Raising a lower bound with batches of operators: one C–H σ bond and two C–N σ bonds of morpholine with its C5–H14 bond stretched to 1.25 Å

Morpholine (C₄H₉NO, SMILES C1COCCN1, with its heavy atoms numbered from the left), with its C5–H14 bond stretched from 1.09 to 1.25 Å. Bond lengths in Å: C5–N, C1–N 1.45. We keep 6 electrons in 6 localized RHF/6-31G* orbitals, and freeze the other 42. Filled in the mean field: 1 = σ(C5–N), 2 = σ(C1–N), 3 = σ(C5–H14). Empty: 4 = σ*(C5–H14), 5 = σ*(C5–N), 6 = σ*(C1–N).

Let a_p and b_p remove an up and a down electron from orbital p, and E_pq = a_p†a_q + b_p†b_q. Then H = Σ h_pq E_pq + ½ Σ (pq|rs) (E_pq E_rs − δ_qr E_ps) is defined by these rounded integrals, with h_pq = h_qp and (pq|rs) = (qp|rs) = (rs|pq). Any others are set to zero. That can drop small repulsion integrals. With that and the rounding, this H is only a model of the active space. Energies are in millihartree.
h11 = −3246, h22 = −2942, h33 = −2439, h44 = −1801, h55 = −2222, h66 = −1857, h12 = −202, h13 = −105, h14 = −11, h15 = 120, h16 = 23, h23 = 70, h24 = −9, h25 = 79, h26 = 333, h34 = −260, h35 = −91, h36 = −14, h45 = −44, h46 = 4, h56 = −34
(11|11) = 758, (11|22) = 471, (11|33) = 380, (11|44) = 400, (11|55) = 673, (11|66) = 447, (22|22) = 756, (22|33) = 225, (22|44) = 236, (22|55) = 449, (22|66) = 672, (33|33) = 638, (33|44) = 601, (33|55) = 407, (33|66) = 218, (44|44) = 613, (44|55) = 430, (44|66) = 227, (55|55) = 660, (55|66) = 430, (66|66) = 659
(12|12) = 22, (13|13) = 12, (14|14) = 15, (15|15) = 167, (16|16) = 19, (25|25) = 20, (26|26) = 167, (34|34) = 159, (35|35) = 20, (45|45) = 24, (56|56) = 19
(11|12) = 26, (11|13) = 13, (11|15) = −49, (11|23) = −17, (11|25) = −30, (11|26) = −117, (11|34) = 97, (11|35) = 32, (11|45) = 15, (11|46) = −11, (22|12) = 27, (22|14) = −13, (22|15) = −117, (22|16) = −29, (22|24) = 32, (22|26) = −51, (22|34) = 39, (22|35) = 16, (22|36) = 15, (33|13) = 17, (33|14) = 24, (33|15) = 80, (33|16) = 12, (33|24) = −18, (33|25) = −17, (33|26) = −33, (33|36) = −19, (33|45) = 13, (44|13) = 12, (44|14) = 18, (44|15) = 90, (44|24) = −18, (44|25) = −18, (44|26) = −33, (44|36) = −18, (55|12) = 16, (55|13) = 10, (55|15) = −20, (55|23) = −13, (55|25) = −21, (55|26) = −115, (55|34) = 111, (55|35) = 22, (55|46) = −13, (66|12) = 16, (66|14) = −11, (66|15) = −115, (66|16) = −21, (66|24) = 28, (66|26) = −19, (66|34) = 35, (66|35) = 15, (66|36) = 16
(12|15) = −12, (12|16) = −17, (12|25) = −17, (12|26) = −12, (12|56) = 16, (13|14) = 12, (13|35) = 13, (13|45) = 14, (14|35) = 13, (14|45) = 17, (15|24) = −13, (15|26) = 57, (15|34) = 40, (16|25) = 14, (16|56) = −17, (25|56) = −17, (26|46) = 13, (34|46) = −10, (35|45) = 19

E₀ is the lowest energy of this finite-basis H for 6 electrons with total spin 0. ⟨H⟩ is linear in the moments γ_pq = ⟨E_pq⟩ and Γ(pq|rs) = ⟨E_pq E_rs⟩ − δ_qr γ_ps, the spin-free one- and two-electron reduced density matrices (RDMs). As H is real, we can take the state to be real, with γ_pq = γ_qp and Γ(pq|rs) = Γ(rs|pq) = Γ(qp|sr). Minimizing ⟨H⟩ over all values of the moments that meet a chosen set of necessary conditions is a semidefinite program, and gives a lower bound (the variational 2-RDM method, or bootstrap).

Our operators are the excitations E_pq, the triplet excitations M_pq = √6 b_p†a_q, the singlet pairs S_pq = b_q a_p + b_p a_q, the triplet pairs T_pq = √6 a_q a_p, the hole pairs S† and T†, and c_p = √2 a_p and c†. The square roots only clear fractions. Averaging a state over all directions of its spin leaves γ and Γ unchanged, so we always do so, for trial states too. Then γ and Γ determine the averages of our operators' products.

The N-representability conditions that we impose are:
- Sum rules, two for the number of electrons and one for the total spin: Σ γ_pp = 6, Σ_r Γ(pq|rr) = 5γ_pq and Σ_r Γ(pr|rq) = −γ_pq.
- Box bounds: 0 ≤ γ_pp ≤ 2, 0 ≤ Γ(pp|qq) ≤ 4, and any other γ is within ±1 and Γ within ±2.
- ⟨A†A⟩ ≥ 0 for each single operator A above.
- The square O†O has ⟨O†O⟩ ≥ 0 for every real combination O of the operators in a chosen basis, so that their moment matrix ⟨A†B⟩ is positive semidefinite. It has a block for each type of operator, and the constant 1 counts as type E. Complete blocks give the P (S, T), Q (S†, T†) and G (E, M) conditions.

This H is small enough to diagonalize, so we do that first. To make a trial state, we take the main kets of the exact lowest state, and optimize and round their amplitudes. This trial state, which we don't normalize, gives an upper bound. In its kets, pq creates the singlet pair a_p†b_q† + a_q†b_p†, and pp creates a_p†b_p†.
ψ = 200|11 22 33⟩ − 23|11 22 44⟩ − 17|11 33 66⟩ − 16|22 33 55⟩ + 3|11 24 33⟩ − 3|14 22 33⟩ − 3|15 26 33⟩ − 2|11 22 55⟩ + 2|11 44 66⟩ + 2|12 33 56⟩ + 2|13 22 45⟩ − 2|15 22 34⟩ + 2|22 44 55⟩ + 2|33 55 66⟩ − |11 33 55⟩ − |12 33 66⟩ + |15 24 33⟩ − |22 33 66⟩
Its energy is U ≈ −10919.194, and its correlation energy, counted from its first ket, is 53. The orbitals hold 1.98, 1.98, 1.97, 0.03, 0.02 and 0.02 electrons. By the gap we mean U minus the lower bound, and by a gain or loss a rise or fall of the lower bound. We also solve with complete blocks beforehand, and use that bound and E₀ to judge our progress and decide when to stop.

We start from 61 operators, and add 12 by a quick search that, after each solve, takes the candidate with the highest estimated gain per operator. That gives this basis:
Complete blocks: c, c†
Block E: 1, E11, E14, E15, E16, E22, E24, E25, E26, E33, E34, E35, E43, E44, E45, E51, E55, E62, E66
Block M: M11, M15, M16, M21, M22, M23, M24, M26, M33, M34, M36, M43, M44, M51, M55, M62, M64, M66
Block S: S11, S15, S22, S26, S33, S34, S44, S55, S66
Block S†: S11†, S15†, S22†, S26†, S33†, S34†, S44†, S55†, S66†
Block T: T15, T26, T34
Block T†: T15†, T26†, T34†
The bound is then −11014.4.

For a large molecule, one solve for each operator is too slow, so here we add batches of up to 6. A candidate is an operator or small group that would give its block a negative eigenvalue at the minimizer, and its square is that of the lowest eigenvector. In each round we shortlist up to 80 candidates, by cheap estimates that use ψ. Choices are made before rounding, and ties or very near ties are broken arbitrarily. Gains, losses and computed bounds follow from the rounded gaps, so a very small gain or loss shows as zero. Moments, matrix entries, weights and other diagnostics are each rounded from unrounded values, so they can disagree in the last digits, or show as zero when small. Numbers are computed in floating point unless they are called proved. Proved bounds are rounded outwards, and the windows between them come from the printed numbers, as do percentages. By the minimizer we mean the optimal moments, taken near their analytic centre if they aren't unique.

If a square averages to −v at the minimizer, forcing it up to zero should raise the bound by about kv²/2, where k is its stiffness. A new operator often gains more than that, since it allows other squares too. One extra solve gives the stiffness of every square: 1/k = gᵀ(∇²Φ)⁻¹g, where g is the gradient of that average with respect to the independent moments, and Φ = −μ Σ log det is the interior-point solver's barrier, summed over the blocks and scalar inequalities, at the central path's point with μ = gap/200.

Candidates can overlap, if they push the minimizer the same way. With C_ij = g_iᵀ(∇²Φ)⁻¹g_j, the overlap of two is C_ij/√(C_ii C_jj), and a batch's joint estimate is the maximum of w·v − wᵀCw/2 over weights w ≥ 0. We fill batches in several ways: by violation per operator, by estimate per operator, by whatever adds most to the joint estimate per operator, and by estimate within each of the two most promising blocks, if that gives a full batch that is new. To offset the factors √6, we divide the violations in blocks M, T and T† by 3 before comparing them. We then solve again for each batch and keep the best. The gains of single candidates and pairs are shown only for comparison, and the pairs are mostly those with the lowest and highest overlaps.

The dual solution is a certificate: it writes ⟨H⟩ as the bound plus nonnegative terms, such as weighted squares. A term's slack is its value in ψ, so the slacks add up to the gap and show where the bound, or ψ, falls short. In a tight certificate, an operator's square can therefore have a large weight only if the operator nearly annihilates ψ. A certificate's split into squares isn't unique, so squares that we quote in different places can come from different splits.

Round 1. The gap is 95.2.
Terms with most slack, taking at most one from each block: the square of M21 − 0.36 M26 − 0.32 M15 − 0.29 M55 + … with weight 55 has 19; 8.0(2 − Γ(11|13)) has 16; the square of c1† + 0.73 c2† + 0.19 c3† − 0.06 c5† + … with weight 261 has 8.
The off-diagonal moments that lower the minimizer's energy most, relative to ψ, are Γ(13|33) = −1.94 (0.00 in ψ; coefficient 34 in ⟨H⟩, counting every term with this moment), Γ(13|44) = −2 (0.00 in ψ; coefficient 24 in ⟨H⟩), Γ(12|51) = 1.70 (0.00 in ψ; coefficient −24 in ⟨H⟩) and γ25 = −0.16 (0.00 in ψ; coefficient 158 in ⟨H⟩).
The candidates in any of the batches:
add | lowest eigenvector of the enlarged matrix | eigenvalue −v | eigenvector's square in ψ | k | kv²/2 | gain
E13 | 0.7 E13 + 0.4 E33 + 0.4 E44 − 0.4 E55 + … | −4.0 | 0.01 | 11 | 88 | 25.8
E31 | 0.7 E31 + 0.4 E44 − 0.4 E55 + 0.4 E33 + … | −3.9 | 0.01 | 11 | 84 | 29.3
M12 | 0.7 M15 + 0.7 M12 − 0.08 M11 + 0.08 M22 + … | −1.5 | 0.03 | 31 | 35 | 34.0
M13 | 0.7 M13 + 0.5 M11 − 0.5 M33 + 0.2 M55 + … | −8.7 | 0.03 | 2.5 | 95 | 26.4
M14 | 0.7 M14 − 0.7 M34 + 0.05 M43 + 0.03 M66 + … | −3.9 | 0.01 | 3.1 | 24 | 8.2
M25 | 0.7 M25 + 0.6 M11 − 0.2 M33 − 0.2 M66 + … | −3.5 | 0.01 | 5.9 | 36 | 22.7
M31 | 0.7 M31 + 0.5 M11 − 0.5 M33 + 0.2 M55 + … | −8.9 | 0.04 | 2.5 | 99 | 24.2
M35 | 0.7 M35 + 0.7 M15 − 0.08 M51 − 0.03 M43 + … | −4.0 | 0.01 | 2.1 | 17 | 5.6
M46 | 0.7 M46 + 0.7 M34 + 0.2 M44 − 0.2 M66 + … | −0.74 | 0.033 | 23 | 6.3 | 6.1
S13 | 0.8 S13 − 0.5 S11 + 0.5 S33 + 0.1 S44 + … | −2.8 | 2.7 | 4.0 | 16 | 8.5
S14 | 0.7 S34 + 0.7 S14 + 0.03 S15 + … | −2.0 | 0.02 | 14 | 28 | 8.7
S12† | 0.7 S12† − 0.7 S15† + 0.07 S11† + 0.03 S55† + … | −1.5 | 0.01 | 65 | 73 | 32.7
S13† | 0.7 S13† + 0.5 S33† − 0.5 S11† + 0.04 S44† + … | −5.5 | 0.01 | 5.2 | 79 | 15.7
S14† | 0.7 S34† + 0.7 S14† − 0.03 S44† + … | −2.0 | 0.01 | 13 | 26 | 8.1
S35† | 0.7 S15† − 0.7 S35† + … | −1.9 | 0.02 | 8.9 | 16 | 5.4
S36† | 0.7 S36† + 0.6 S22† − 0.2 S33† − 0.1 S44† + … | −0.27 | 0.067 | 10 | 0.4 | 4.9
S46† | 0.7 S33† + 0.5 S22† + 0.3 S26† + 0.1 S46† + … | −0.038 | 0.054 | 96 | 0.1 | 0.2
T14† | 0.7 T34† + 0.7 T14† + … | −2.1 | 0.02 | 14 | 31 | 8.7
Some pairs of them:
one | other | overlap | gain from both
M13 | M31 | 0.99 | 32.4
M14 | M25 | 0.00 | 30.7
S14 | S13† | −0.37 | 24.7
S14 | S14† | 0.98 | 10.3
The batches:
filled by | candidates | sum of estimates | joint estimate | gain
most violated | S13†; E13; E31; M31; M13; S13 | 461 | 107 | 39.0
highest estimates | M31; M13; E13; E31; S13†; S12† | 518 | 182 | 67.5
best joint estimate | M31; S12†; T14†; M46; S13†; S14 | 316.3 | 250 | 67.3
block S† only | S13†; S12†; S14†; S35†; S36†; S46† | 194.5 | 238 | 63.9
block M only | M31; M13; M25; M12; M14; M35 | 306 | 197 | 66.7
We keep E13, E31, M13, M31, S12† and S13†. Since E31 puts an electron into the nearly full σ(C5–H14), it nearly annihilates ψ, and its square averages to only 0.028 there. The new certificate has E31 in the square of E45 + 0.9 E31 + 0.88 E11 − 1.25 + …, with weight 55.

Round 2. The gap is 27.74.
Terms with most slack: the square of M64 − 0.75 M22 + 0.38 M23 − 0.25 M44 + … with weight 34 has 6; the square of E33 + 0.96 E44 + 0.93 E26 − 2.22 + … with weight 87 has 2.9; the square of S12† − 0.72 S26† − 0.67 S22† − 0.58 S33† + … with weight 45 has 1.7.
The candidates in any of the batches:
add | eigenvector | −v | in ψ | k | kv²/2 | gain
E42 | 0.9 E15 − 0.3 E26 − 0.2 E34 − 0.1 E42 + … | −0.025 | 0.020 | 810 | 0.25 | 3.47
E46 | 0.7 E46 − 0.6 E34 − 0.3 E55 − 0.1 E43 + … | −0.25 | 0.013 | 13 | 0.41 | 5.53
E64 | 0.7 E64 − 0.5 E55 + 0.4 E66 + 0.1 E33 + … | −0.12 | 0.041 | 6.1 | 0.04 | 1.57
M12 | 0.7 M12 + 0.7 M26 + 0.2 M21 − 0.1 M11 + … | −0.18 | 0.027 | 10 | 0.16 | 2.52
M32 | 0.6 M26 − 0.6 M32 + 0.3 M15 − 0.2 M33 + … | −0.18 | 0.058 | 14 | 0.23 | 0.92
M45 | 0.7 M45 − 0.5 M66 + 0.5 M44 + 0.08 M55 + … | −0.35 | 0.029 | 1.3 | 0.08 | 1.52
M46 | 0.7 M46 + 0.7 M34 − 0.1 M43 + 0.1 M44 + … | −0.68 | 0.032 | 30 | 6.9 | 4.83
M61 | 0.5 M36 − 0.5 M34 − 0.4 M64 − 0.08 M61 + … | −0.031 | 0.056 | 160 | 0.08 | 0.32
M63 | 0.6 M26 + 0.5 M15 − 0.4 M33 − 0.1 M63 + … | −0.068 | 0.082 | 120 | 0.28 | 1.09
S12 | 0.9 S55 + 0.2 S66 − 0.1 S26 − 0.1 S12 + … | −0.028 | 0.040 | 1400 | 0.55 | 0.79
S13 | 0.8 S66 + 0.3 S15 − 0.3 S55 + 0.08 S13 + … | −0.010 | 0.017 | 270 | 0.01 | 0.12
S23 | 0.9 S66 − 0.3 S26 + 0.3 S44 + 0.1 S23 + … | −0.040 | 0.046 | 220 | 0.18 | 0.70
S35 | 0.7 S34 + 0.7 S35 + 0.2 S44 + 0.04 S33 + … | −0.047 | 0.0093 | 8.9 | 0.01 | 0.83
S36 | 0.7 S36 − 0.7 S44 − 0.1 S33 + 0.07 S34 + … | −0.46 | 0.018 | 49 | 5.2 | 6.18
S45 | 0.7 S45 − 0.6 S44 − 0.3 S34 − 0.1 S55 + … | −0.10 | 0.004 | 7.9 | 0.04 | 0.88
S16† | 0.7 S22† − 0.7 S16† − 0.1 S26† + 0.08 S66† + … | −0.12 | 0.011 | 8.8 | 0.06 | 1.33
S36† | 0.7 S36† + 0.6 S22† − 0.3 S33† − 0.1 S44† + … | −0.16 | 0.058 | 15 | 0.19 | 3.69
T14 | 0.9 T15 + 0.5 T14 − 0.06 T26 − 0.03 T34 | −0.069 | 0.023 | 330 | 0.79 | 0.85
T35 | 0.8 T34 + 0.6 T35 + … | −0.085 | 0.020 | 200 | 0.72 | 0.74
T36 | 0.7 T36 + 0.7 T34 + 0.3 T26 + … | −0.14 | 0.023 | 55 | 0.54 | 1.80
T45† | T15† − 0.2 T34† − 0.03 T45† + … | −0.0038 | 0.0036 | 3700 | 0.03 | 0.07
Some pairs of them:
one | other | overlap | gain from both
E42 | M63 | 0.03 | 4.02
M32 | S36† | 0.63 | 5.08
M46 | S36 | 0.91 | 6.47
S36† | T36 | −0.43 | 5.56
The batches:
filled by | candidates | sum of estimates | joint estimate | gain
most violated | S36; E46; M46; S36†; E64; S16† | 12.80 | 7.0 | 8.33
highest estimates | M46; S36; T14; T35; S12; T36 | 14.70 | 9.0 | 7.62
best joint estimate | M46; T36; S12; S36; T45†; E42 | 13.47 | 10 | 12.41
block M only | M46; M63; M32; M12; M45; M61 | 7.73 | 7.2 | 10.62
block S only | S36; S12; S23; S45; S13; S35 | 5.99 | 6.0 | 8.20
We keep E42, M46, S12, S36, T36 and T45†.

Round 3. The gap is 15.33.
Slack in each block or other part of the certificate, leaving out any that rounds to zero: E 4.4, M 6.4, S 1.4, S† 1.4, T 0.2, T† 0.2, c 1.3.
Terms with most slack: the square of M26 − 0.6 M21 − 0.41 M11 + 0.35 M22 + … with weight 68 has 2.8; the square of E44 − 0.91 E31 − 0.9 E45 − 1.1 + … with weight 54 has 1.4.
The candidates in any of the batches:
add | eigenvector | −v | in ψ | k | kv²/2 | gain
E12 | 0.7 E26 − 0.7 E12 + 0.2 E15 + 0.1 E44 + … | −0.066 | 0.0084 | 77 | 0.17 | 1.40
E32 | 0.7 E15 + 0.7 E32 + 0.2 E26 + 0.07 E51 + … | −0.20 | 0.014 | 2.3 | 0.05 | 0.32
E52 | 0.6 E14 + 0.5 E25 + 0.4 E16 + 0.1 E52 + … | −0.019 | 0.023 | 160 | 0.03 | 0.49
M12 | 0.7 M26 + 0.7 M12 + 0.1 M22 + 0.1 M21 + … | −0.19 | 0.025 | 16 | 0.29 | 1.80
M25 | 0.7 M25 − 0.7 M31 − 0.1 M26 − 0.09 M23 + … | −0.39 | 0.046 | 0.19 | 0.01 | 0.28
M32 | 0.6 M32 − 0.6 M15 − 0.4 M26 − 0.09 M22 + … | −0.21 | 0.044 | 7.7 | 0.17 | 0.52
M41 | 0.6 M44 − 0.5 M26 − 0.4 M11 + 0.05 M41 + … | −0.012 | 0.018 | 520 | 0.04 | 0.23
M61 | 0.6 M36 + 0.5 M16 − 0.4 M66 − 0.04 M61 + … | −0.0070 | 0.016 | 620 | 0.02 | 0.06
M63 | 0.7 M34 + 0.3 M15 + 0.3 M26 − 0.04 M63 + … | −0.0074 | 0.014 | 1400 | 0.04 | 0.16
S14 | 0.7 S55 + 0.7 S14 + 0.1 S15 + 0.1 S66 + … | −0.074 | 0.021 | 2.6 | 0.01 | 0.08
S16† | 0.7 S22† − 0.7 S16† − 0.07 S26† + 0.07 S66† + … | −0.13 | 0.011 | 4.6 | 0.04 | 1.15
S35† | 0.7 S12† + 0.7 S35† + 0.06 S34† − 0.03 S33† + … | −0.19 | 0.018 | 3.3 | 0.06 | 0.18
S36† | 0.7 S22† + 0.7 S36† + 0.08 S66† + 0.06 S13† + … | −0.087 | 0.016 | 51 | 0.19 | 0.33
S45† | 0.6 S22† + 0.4 S34† − 0.4 S13† − 0.1 S45† + … | −0.017 | 0.023 | 17 | <0.01 | 0.10
S46† | 0.8 S33† − 0.3 S13† + 0.3 S26† + 0.06 S46† + … | −0.0081 | 0.0093 | 69 | <0.01 | 0.04
S56† | 0.9 S12† + 0.3 S11† − 0.1 S26† + 0.1 S56† + … | −0.016 | 0.011 | 49 | 0.01 | 0.35
T13 | 0.8 T34 − 0.5 T15 + 0.3 T36 − 0.04 T13 + … | −0.0056 | 0.0090 | 3700 | 0.06 | 0.11
T12† | 0.8 T15† + 0.5 T12† + 0.2 T26† + 0.08 T34† + … | −0.021 | 0.0015 | 270 | 0.06 | 0.08
Some pairs of them:
one | other | overlap | gain from both
E12 | M12 | 0.80 | 2.27
E12 | S16† | 0.09 | 1.64
M32 | S35† | 0.77 | 0.64
M41 | S46† | −0.49 | 0.29
The batches:
filled by | candidates | sum of estimates | joint estimate | gain
most violated | E32; S35†; M25; S16†; S36†; S14 | 0.36 | 0.32 | 2.13
highest estimates | M12; S36†; E12; M32; S35†; T12† | 0.94 | 0.58 | 2.92
best joint estimate | M12; S36†; M32; T13; T12†; E52 | 0.80 | 0.68 | 3.07
block M only | M12; M32; M63; M41; M61; M25 | 0.57 | 0.50 | 2.90
block S† only | S36†; S35†; S16†; S56†; S45†; S46† | 0.30 | 0.31 | 2.10
We keep E52, M12, M32, S36†, T13 and T12†.

Round 4. The gap is 12.26.
Off the diagonal, the energy is lowered most by Γ(11|35) = −0.07 (0.00 in ψ; coefficient 64 in ⟨H⟩), Γ(15|15) = −0.186 (−0.159 in ψ; coefficient 167 in ⟨H⟩) and γ12 = 0.012 (0.001 in ψ; coefficient −404 in ⟨H⟩).
The candidates in any of the batches:
add | eigenvector | −v | in ψ | k | kv²/2 | gain
E54 | 0.6 E54 − 0.5 E34 + 0.5 E15 + 0.2 E24 + … | −0.049 | 0.011 | 14 | 0.02 | 0.18
M14 | 0.7 M14 − 0.5 M22 + 0.3 M26 + 0.3 M66 + … | −0.056 | 0.0075 | 0.20 | <0.01 | 0.25
M35 | 0.7 M35 − 0.5 M22 + 0.4 M44 − 0.2 M36 + … | −0.13 | 0.005 | 0.026 | <0.01 | 0.18
M42 | 0.5 M44 − 0.4 M22 + 0.4 M21 − 0.03 M42 + … | −0.0039 | 0.013 | 1700 | 0.01 | 0.08
M45 | 0.6 M45 + 0.5 M44 − 0.5 M66 + 0.2 M55 + … | −0.11 | 0.025 | 0.14 | <0.01 | 0.39
M54 | 0.6 M54 − 0.5 M15 − 0.4 M66 + 0.3 M44 + … | −0.14 | 0.036 | 0.30 | <0.01 | 0.35
M61 | 0.5 M26 − 0.5 M16 − 0.3 M24 + 0.05 M61 + … | −0.014 | 0.017 | 790 | 0.08 | 0.38
M63 | 0.5 M33 − 0.5 M26 − 0.5 M66 + 0.03 M63 + … | −0.0066 | 0.013 | 1300 | 0.03 | 0.11
S14 | 0.7 S55 + 0.6 S14 + 0.2 S15 + 0.08 S11 + … | −0.063 | 0.016 | 13 | 0.03 | 0.08
S45 | 0.7 S45 − 0.5 S44 − 0.4 S34 − 0.3 S55 + … | −0.067 | 0.0074 | 0.24 | <0.01 | 0.45
S56 | 0.8 S56 − 0.5 S66 − 0.4 S55 + 0.1 S12 + … | −0.048 | 0.013 | 0.021 | <0.01 | 0.49
S14† | 0.6 S15† + 0.5 S14† − 0.4 S12† + 0.3 S33† + … | −0.0059 | 0.0066 | 1600 | 0.03 | 0.07
T12 | 0.8 T15 − 0.6 T26 − 0.2 T36 − 0.008 T12 + … | −0.00036 | 0.0053 | 10000 | <0.01 | 0.01
T14 | 0.9 T15 + 0.3 T14 − 0.3 T26 − 0.1 T36 + … | −0.012 | 0.013 | 460 | 0.03 | 0.12
T16 | 0.8 T15 − 0.6 T16 + 0.1 T26 + … | −0.052 | 0.021 | 160 | 0.22 | 0.79
T23 | 0.8 T34 − 0.6 T26 − 0.04 T36 + 0.024 T23 + … | −0.0034 | 0.0022 | 3600 | 0.02 | 0.14
T35 | 0.9 T34 + 0.4 T35 − 0.08 T15 − 0.08 T26 + … | −0.019 | 0.011 | 3.1 | <0.01 | 0.11
T45 | 0.7 T45 − 0.7 T34 + 0.3 T26 + 0.08 T15 + … | −0.048 | 0.0021 | 31 | 0.04 | 0.08
T14† | 0.7 T34† − 0.5 T26† + 0.5 T15† + 0.2 T14† + … | −0.0039 | 0.0039 | 5200 | 0.04 | 0.12
T16† | 0.9 T26† + 0.4 T16† − 0.1 T34† + 0.07 T12† + … | −0.011 | 0.0092 | 1.3 | <0.01 | 0.42
Some pairs of them:
one | other | overlap | gain from both
M45 | M54 | −0.76 | 0.55
M45 | S56 | 0.46 | 0.85
M63 | T23 | 0.48 | 0.23
T12 | T16† | 0.00 | 0.44
The batches:
filled by | candidates | sum of estimates | joint estimate | gain
most violated | S45; S14; E54; S56; M54; M35 | 0.05 | 0.04 | 1.84
highest estimates | T16; M61; T14†; T14; T45; S14† | 0.44 | 0.40 | 2.04
best joint estimate | T16; T16†; M61; T14; T45; M63 | 0.40 | 0.80 | 2.74
block T only | T16; T14; T45; T23; T12; T35 | 0.31 | 0.33 | 1.57
block M only | M61; M63; M42; M54; M45; M14 | 0.12 | 0.11 | 1.25
We keep M61, M63, T14, T16, T45 and T16†.

Round 5. The gap is 9.52.
Terms with most slack: the square of E45 + 0.99 E31 − 0.87 E44 + 1.01 + … with weight 46 has 1.4; the square of M26 + 0.87 M55 − 0.65 M21 − 0.43 M11 + … with weight 17 has 0.9.
The candidates in any of the batches:
add | eigenvector | −v | in ψ | k | kv²/2 | gain
E21 | 0.6 E21 + 0.6 E24 + 0.3 E55 − 0.3 E33 + … | −0.015 | 0.0071 | 33 | <0.01 | 0.39
E32 | 0.8 E35 − 0.6 E32 + 0.3 E15 − 0.09 E14 + … | −0.020 | 0.010 | 0.064 | <0.01 | 0.06
E41 | 0.5 E25 + 0.5 E14 + 0.5 E35 + 0.04 E41 + … | −0.0037 | 0.0060 | 1900 | 0.01 | 0.29
E53 | 0.7 E35 + 0.4 E14 − 0.4 E24 + 0.05 E53 + … | −0.0040 | 0.0048 | 6100 | 0.05 | 0.22
E54 | 0.7 E24 + 0.6 E54 + 0.3 E13 − 0.2 E25 + … | −0.027 | 0.010 | 10 | <0.01 | 0.32
E61 | 0.7 E16 + 0.6 E25 + 0.3 E34 + 0.06 E61 + … | −0.0065 | 0.013 | 7700 | 0.16 | 0.31
E63 | 0.8 E16 − 0.5 E34 + 0.3 E24 − 0.012 E63 + … | −0.00026 | 0.0050 | 2400 | <0.01 | 0.01
M14 | 0.7 M14 + 0.5 M26 − 0.3 M22 + 0.2 M66 + … | −0.053 | 0.0075 | 0.34 | <0.01 | 0.22
M25 | 0.7 M25 − 0.5 M44 + 0.5 M33 − 0.1 M24 + … | −0.10 | 0.007 | 0.028 | <0.01 | 0.18
M35 | 0.7 M35 − 0.4 M34 − 0.3 M22 + 0.3 M66 + … | −0.057 | 0.011 | 0.014 | <0.01 | 0.11
M41 | 0.6 M44 − 0.4 M11 − 0.3 M36 + 0.03 M41 + … | −0.0053 | 0.014 | 13 | <0.01 | 0.06
M42 | 0.6 M44 − 0.5 M22 + 0.4 M34 − 0.03 M42 + … | −0.0056 | 0.012 | 1500 | 0.02 | 0.10
M45 | 0.6 M44 + 0.5 M45 − 0.4 M66 + 0.3 M55 + … | −0.039 | 0.018 | 0.63 | <0.01 | 0.20
M52 | 0.7 M16 − 0.4 M24 + 0.3 M55 − 0.06 M52 + … | −0.013 | 0.017 | 4.5 | <0.01 | 0.01
M54 | 0.5 M54 + 0.4 M44 − 0.4 M24 − 0.4 M66 + … | −0.044 | 0.026 | 0.52 | <0.01 | 0.19
S13 | 0.6 S66 − 0.4 S15 − 0.4 S34 − 0.03 S13 + … | −0.0022 | 0.0072 | 7600 | 0.02 | 0.04
S45 | 0.7 S45 − 0.5 S44 − 0.4 S55 − 0.2 S66 + … | −0.037 | 0.0071 | 0.053 | <0.01 | 0.23
S14† | 0.5 S22† − 0.5 S15† + 0.4 S12† − 0.4 S14† + … | −0.0033 | 0.0046 | 1900 | 0.01 | 0.03
Some pairs of them:
one | other | overlap | gain from both
E32 | M25 | 0.95 | 0.24
E53 | M42 | 0.10 | 0.32
E54 | M54 | −0.59 | 0.82
M14 | M41 | 0.88 | 0.35
The batches:
filled by | candidates | sum of estimates | joint estimate | gain
most violated | S45; M25; E54; E32; M35; M14 | 0.00 | <0.01 | 1.34
highest estimates | E61; E53; M42; S13; E41; S14† | 0.27 | 0.36 | 1.02
best joint estimate | E61; E41; E53; M54; M42; M45 | 0.24 | 0.38 | 1.37
block E only | E61; E53; E41; E54; E21; E63 | 0.22 | 0.32 | 1.40
block M only | M42; M54; M14; M45; M52; M41 | 0.02 | 0.03 | 0.92
We keep E21, E41, E53, E54, E61 and E63.

Round 6. The gap is 8.12.
Slack by part: E 3.4, M 2.5, S 0.4, S† 0.6, T 0.6, T† 0.6.
Off the diagonal, the energy is lowered most by Γ(11|26) = 0.014 (0.000 in ψ; coefficient −234 in ⟨H⟩), Γ(15|15) = −0.177 (−0.159 in ψ; coefficient 167 in ⟨H⟩) and Γ(11|25) = 0.04 (0.00 in ψ; coefficient −60 in ⟨H⟩).
The candidates in any of the batches:
add | eigenvector | −v | in ψ | k | kv²/2 | gain
E12 | 0.7 E35 − 0.7 E12 + 0.09 E21 − 0.04 E34 + … | −0.066 | 0.0084 | 11 | 0.02 | 0.66
E36 | 0.7 E36 − 0.6 E35 + 0.3 E25 − 0.1 E15 + … | −0.74 | 0.001 | 0.062 | 0.02 | 0.31
M42 | 0.6 M44 − 0.6 M22 − 0.3 M36 − 0.04 M42 + … | −0.0068 | 0.010 | 1100 | 0.03 | 0.15
M56 | 0.7 M56 + 0.6 M33 − 0.2 M23 − 0.2 M55 + … | −1.8 | 0.03 | 0.0067 | 0.01 | 0.01
M65 | 0.7 M65 + 0.6 M33 − 0.2 M32 − 0.2 M66 + … | −1.8 | 0.03 | 0.0067 | 0.01 | 0.01
S35 | 0.7 S35 − 0.7 S36 + 0.3 S26 + … | −0.83 | 0.015 | 0.017 | 0.01 | 0.35
S56 | 0.7 S56 + 0.5 S55 + 0.5 S66 + 0.06 S11 + … | −0.51 | 0.002 | 0.016 | <0.01 | 0.07
S14† | 0.7 S15† + 0.4 S14† − 0.4 S11† − 0.3 S12† + … | −0.0044 | 0.0069 | 2500 | 0.02 | 0.06
S16† | 0.8 S34† + 0.5 S16† + 0.3 S26† + 0.2 S15† + … | −0.0075 | 0.0054 | 66 | <0.01 | 0.02
S23† | 0.7 S15† − 0.7 S23† + 0.03 S34† + 0.03 S36† + … | −0.064 | 0.0031 | 10 | 0.02 | 0.03
S24† | 0.8 S11† + 0.5 S24† − 0.3 S15† + 0.2 S26† + … | −0.0046 | 0.0080 | 1600 | 0.02 | 0.03
S35† | 0.7 S35† − 0.7 S36† + 0.3 S26† + … | −0.82 | 0.025 | 0.017 | 0.01 | 0.30
S56† | 0.8 S12† + 0.5 S11† + 0.3 S33† + 0.09 S56† + … | −0.012 | 0.012 | 23 | <0.01 | 0.24
T12 | 0.9 T15 − 0.4 T45 − 0.2 T16 − 0.015 T12 + … | −0.0013 | 0.0063 | 8200 | 0.01 | 0.05
T23 | 0.9 T34 − 0.5 T15 − 0.2 T45 + 0.03 T23 + … | −0.0041 | 0.0040 | 7600 | 0.06 | 0.14
T24 | 0.8 T45 − 0.4 T34 + 0.4 T15 − 0.2 T24 + … | −0.0019 | 0.0083 | 800 | <0.01 | 0.02
T25 | 0.7 T26 − 0.7 T25 − 0.2 T16 + 0.04 T15 + … | −0.12 | 0.015 | 0.031 | <0.01 | 0.37
T35 | 0.7 T35 + 0.6 T36 − 0.3 T26 + 0.2 T16 + … | −0.60 | 0.039 | 0.021 | <0.01 | 0.22
T46 | 0.7 T45 − 0.7 T46 − 0.04 T14 − 0.03 T34 + … | −0.41 | 0.001 | 0.019 | <0.01 | 0.09
T14† | 0.7 T15† + 0.7 T34† + 0.2 T14† + 0.2 T16† + … | −0.0017 | 0.0036 | 13000 | 0.02 | 0.09
T23† | 0.7 T15† − 0.7 T23† − 0.1 T26† + … | −0.065 | 0.0012 | 11 | 0.02 | 0.12
Some pairs of them:
one | other | overlap | gain from both
E12 | S35† | 0.00 | 1.02
M56 | M65 | 1.00 | 0.08
S35 | S35† | 1.00 | 0.39
T25 | T46 | −0.47 | 0.44
The batches:
filled by | candidates | sum of estimates | joint estimate | gain
most violated | S35; S35†; E36; M56; M65; S56 | 0.06 | 0.02 | 1.06
highest estimates | T23; M42; S14†; E12; T23†; S23† | 0.17 | 0.09 | 1.06
best joint estimate | T23; T14†; E36; S14†; T12; S24† | 0.15 | 0.13 | 0.55
block T only | T23; T12; T35; T46; T24; T25 | 0.07 | 0.08 | 0.88
block S† only | S14†; S23†; S24†; S35†; S16†; S56† | 0.07 | 0.06 | 0.85
We keep E12, M42, S14†, S23†, T23 and T23†. Since E12 puts an electron into the nearly full σ(C5–N), it nearly annihilates ψ, and its square averages to only 0.017 there. The new certificate has E12 in the square of E55 + 0.96 E11 − 0.31 E12 − 3.58 + …, with weight 345.

Round 7. The gap is 7.06.
The candidates in any of the batches:
add | eigenvector | −v | in ψ | k | kv²/2 | gain
E32 | 0.7 E35 + 0.5 E15 − 0.4 E32 + 0.1 E11 + … | −0.0075 | 0.0067 | 0.094 | <0.01 | 0.04
E36 | 0.7 E36 − 0.6 E35 + 0.3 E25 − 0.08 E15 + … | −0.71 | 0.001 | 0.061 | 0.02 | 0.27
E46 | 0.7 E46 + 0.7 E45 − 0.04 E44 − 0.04 E55 + … | −0.27 | 0.016 | 0.029 | <0.01 | 0.06
E56 | 0.7 E56 + 0.4 E55 + 0.4 E66 − 0.3 E44 + … | −0.27 | 0.018 | 0.037 | <0.01 | 0.98
E64 | 0.7 E64 + 0.7 E54 − 0.05 E44 + 0.04 E13 + … | −0.26 | 0.027 | 0.029 | <0.01 | 0.15
E65 | 0.7 E65 + 0.4 E55 + 0.4 E66 − 0.3 E44 + … | −0.27 | 0.018 | 0.037 | <0.01 | 1.05
M14 | 0.7 M14 − 0.4 M16 − 0.3 M15 + 0.3 M26 + … | −0.023 | 0.010 | 15 | <0.01 | 0.13
M56 | 0.7 M56 + 0.6 M33 − 0.3 M23 − 0.2 M55 + … | −1.7 | 0.03 | 0.0063 | 0.01 | 0.00
M65 | 0.7 M65 + 0.6 M33 − 0.3 M32 − 0.2 M66 + … | −1.7 | 0.03 | 0.0063 | 0.01 | 0.00
S13 | 0.8 S66 − 0.4 S15 − 0.4 S34 − 0.02 S13 + … | −0.00071 | 0.0041 | 10000 | <0.01 | 0.01
S14 | 0.7 S55 − 0.4 S26 + 0.4 S44 + 0.2 S14 + … | −0.00061 | 0.0047 | 12000 | <0.01 | 0.01
S23 | 0.6 S44 − 0.5 S34 − 0.5 S55 + 0.019 S23 + … | −0.00059 | 0.0046 | 12000 | <0.01 | 0.01
S24 | 0.8 S55 + 0.3 S24 + 0.3 S34 + 0.3 S66 + … | −0.0035 | 0.0074 | 1700 | 0.01 | 0.03
S35 | 0.7 S35 − 0.6 S36 + 0.3 S26 + 0.03 S34 + … | −0.80 | 0.015 | 0.015 | <0.01 | 0.46
S56 | 0.7 S56 + 0.5 S55 + 0.5 S66 + 0.05 S11 + … | −0.48 | 0.002 | 0.014 | <0.01 | 0.04
S16† | 0.6 S16† + 0.5 S34† + 0.3 S11† + 0.3 S14† + … | −0.0085 | 0.0075 | 1.4 | <0.01 | 0.03
S35† | 0.7 S35† − 0.6 S36† + 0.3 S26† + … | −0.79 | 0.025 | 0.015 | <0.01 | 0.43
T14† | 0.7 T15† + 0.5 T34† − 0.3 T26† + 0.1 T14† + … | −0.00063 | 0.0021 | 32000 | 0.01 | 0.03
Some pairs of them:
one | other | overlap | gain from both
E46 | S56 | −0.74 | 0.10
M56 | M65 | 1.00 | 0.05
S35 | S35† | 1.00 | 0.49
S56 | S35† | 0.40 | 0.50
The batches:
filled by | candidates | sum of estimates | joint estimate | gain
most violated | S35; S35†; E36; M56; M65; S56 | 0.04 | 0.02 | 0.91
highest estimates | E36; S24; M56; M65; T14†; S35 | 0.06 | 0.03 | 0.79
best joint estimate | E36; S24; T14†; M14; S16†; S14 | 0.04 | 0.04 | 0.40
block S only | S24; S35; S13; S14; S23; S56 | 0.01 | 0.02 | 0.57
block E only | E36; E56; E65; E46; E64; E32 | 0.02 | 0.02 | 2.57
We keep E32, E36, E46, E56, E64 and E65.

With 42 operators added, the bound is −10923.68 and the gap is 4.49. We stop here, because little is left to gain in this way.

To judge what completing one block would gain, we can add up kv²/2 over the negative eigenvectors that it would have at the last minimizer:
block | lowest eigenvalue | Σ kv²/2 | gain
E | −0.13 | 0.03 | 0.04
M | −0.40 | 0.44 | 0.50
S | −0.046 | 0.16 | 0.30
S† | −0.27 | 0.15 | 0.20
T | −0.0062 | 0.02 | 0.16
T† | −0.0041 | 0.02 | 0.19
Completing every block, which gives all of P, Q and G, would leave a gap of 3.75. Adding the T1 and T2 conditions as well, ⟨O†O + OO†⟩ ≥ 0 for every cubic O, would leave 0.806.

The sum-of-squares certificate for the conditions that we chose, rounded to rational numbers and verified in exact arithmetic, proves E₀ ≥ −10923.69. These are some of its main squares:
weight | operator | slack
545 | E33 + 0.99 E44 + 0.57 E55 − 3.01 + … | 0.45
480 | E26 + 0.14 E15 − 0.12 E11 + 0.26 + … | 0.19
402 | E15 + 0.14 E34 + 0.09 E51 − 0.16 + … | 0.28
354 | E34 + 0.18 E55 + 0.15 E11 − 0.32 + … | 0.15
205 | E11 + 0.95 E55 + 0.38 E21 − 2 + … | 0.57
91 | M26 − 0.28 M66 + 0.25 M15 − 0.22 M22 + … | 0.09
The sum E33 + E44 counts the electrons in σ(C5–H14) and σ*(C5–H14) together, and that number fluctuates much less than its parts: its variance is 0.0014 in ψ, against 0.053 for E33 alone.
To see why E15 and E51 go together, note that E15|22 33 55⟩ = E51|11 22 33⟩. These kets have amplitudes −16 and 200 in ψ, so they cancel in E15 + 0.08 E51. Its square averages to 0.0051 in ψ, against 0.018 for E15 alone.
The sum E11 + E55 counts the electrons in σ(C5–N) and σ*(C5–N) together, and that number fluctuates much less than its parts: its variance is 0.0011 in ψ, against 0.029 for E55 alone.

With the trial state, we have proved −10923.69 ≤ E₀ ≤ −10919.19, a window of 4.50, or 8.5% of ψ's correlation energy. Our earlier diagonalization gave E₀ ≈ −10919.97, so the lower bound is off by 3.72 and the upper by 0.78.